Casimir bounds for V₁₀ as a three-armed dendrimer

All 10 sites are V⁴⁺ (s = 1/2). H = Σ J Sᵢ·Sⱼ over 9 bonds (model values, cm⁻¹):
J = 40 on 1–2, 1–3, 1–4
J = 20 on 2–5, 2–6, 3–7, 3–8, 4–9, 4–10
Bound E₀, the lowest of its 1024 energies, by splitting H into solvable pieces.

Bounds are rounded outwards (lower ones down, upper ones up). Gaps, the slack and its shares come from the printed numbers.

If H is a sum of pieces, E₀ is at least the sum of their lowest eigenvalues. S(A) sums the spins on the sites A, so S(A)² = Σ s(s+1) + 2Σ Sᵢ·Sⱼ. Two such spins of sizes a and b, coupled to c (written a ⊗ b → c), have S(A)·S(B) = [c(c+1) − a(a+1) − b(b+1)]/2. Images are under the 48 symmetries generated by (9 10), (7 8), (3 4)(7 9)(8 10), (5 6) and (2 3)(5 7)(6 8).

Minimizing each bond, E₀ ≥ −3×40×(1/2)×(1/2 + 1) − 6×20×(1/2)×(1/2 + 1) = −180. That would need S₁·S(2,3,4) = −3×0.75 = −2.25, below its minimum −1.25.

A star is a site with some of its neighbours. A linear program shares the couplings among stars:
  20 S₁·S(2,3,4) ≥ −20×(1/2)×(3/2 + 1) = −25
  20 S₂·S(1,5,6) ≥ −20×(1/2)×(3/2 + 1) = −25; likewise S₃·S(1,7,8) and S₄·S(1,9,10)
Pairs in several pieces get their full J: 2×20 = 40 on 1–2 (and pairs equivalent by symmetry). So E₀ ≥ −25 − 3×25 = −100.

Any state's mean energy bounds E₀ from above. A collinear state with 2, 3, 4 down satisfies every bond and gives −3×10 − 6×5 = −60. In a coupled state Sᵢ acts as gᵢS(A) (projection theorem), with g = 1 at first. Joining A to B adds the energy K times the product S(A)·S(B), where K = Σ J gᵢgⱼ over the bonds between them:
  Align S(1,9,10) to 3/2: g = 1/3.
  Align S(5,6) to 1: g = 1/2.
  Align S(7,8) to 1: g = 1/2.
  S(1,9,10) with S₄, 3/2 ⊗ 1/2 → 1: product (2 − 3.75 − 0.75)/2 = −1.25, K = 40×(1/3) + 2×20×(1/3) = 80/3, energy −100/3; g scales by (3.75 − 1.25)/2 = 5/4 and −1/4.
  S(1,4,9,10) with S(7,8), 1 ⊗ 1 → 2: product (6 − 2 − 2)/2 = 1, K = 0, energy 0; g scales by 1/2 and 1/2.
  S(1,4,7,8,9,10) with S₃, 2 ⊗ 1/2 → 3/2: product (3.75 − 6 − 0.75)/2 = −1.5, K = 40×(5/24) + 2×20×(1/4) = 55/3, energy −27.5; g scales by (6 − 1.5)/3.75 = 6/5 and −1/5.
  S(1,3,4,7,8,9,10) with S(5,6), 3/2 ⊗ 1 → 5/2: product (8.75 − 3.75 − 2)/2 = 1.5, K = 0, energy 0; g scales by (3.75 + 1.5)/8.75 = 3/5 and 2/5.
  S(1,3…10) with S₂, 5/2 ⊗ 1/2 → 2: product (6 − 8.75 − 0.75)/2 = −1.75, K = 40×(3/20) + 2×20×(1/5) = 14, energy −24.5.
So E₀ ≤ −100/3 − 27.5 − 24.5 = −256/3, with S = 2.

method | certified E₀ | relative gap to −93.351
9 bonds | ≥ −180.000 | 93%
+ 16 stars | ≥ −100.000 | 7.1%
+ mixtures of S(A)², S(B)², S(A)·S(B) (0.1 s) | ≥ −100.000 | 7.1%
SDP, ⟨O†O⟩ ≥ 0 for O linear in the spins (7 moments, <0.1 s) | ≥ −180.001 | 93%
SDP, O quadratic (49 moments, 0.1 s) | ≥ −94.592 | 1.3%
collinear | ≤ −60.000 | 36%
coupled | ≤ −85.333 | 8.6%
diagonalization (blocks ≤ 90, <0.1 s) | −93.352 to −93.351 | 0

Uncertified ⟨Sᵢ·Sⱼ⟩, averaged over images, in the ground state (coupled state in brackets): −0.369 (−0.331) on 1–2, −0.409 (−0.381) on 2–5. The last split's slack, −93.351 + 100 = 6.649, divides among its pieces by how far their means in that state (from unrounded correlations) exceed their minima:
piece | mean | minimum | share with images
20 S₂·S(1,5,6) | −23.73 | −25 | 57%
20 S₁·S(2,3,4) | −22.15 | −25 | 43%

Diagonalization finds S = 2 for the ground state. It puts other total spins, led by 1, above −88.479, so at least 4.872 cm⁻¹ higher.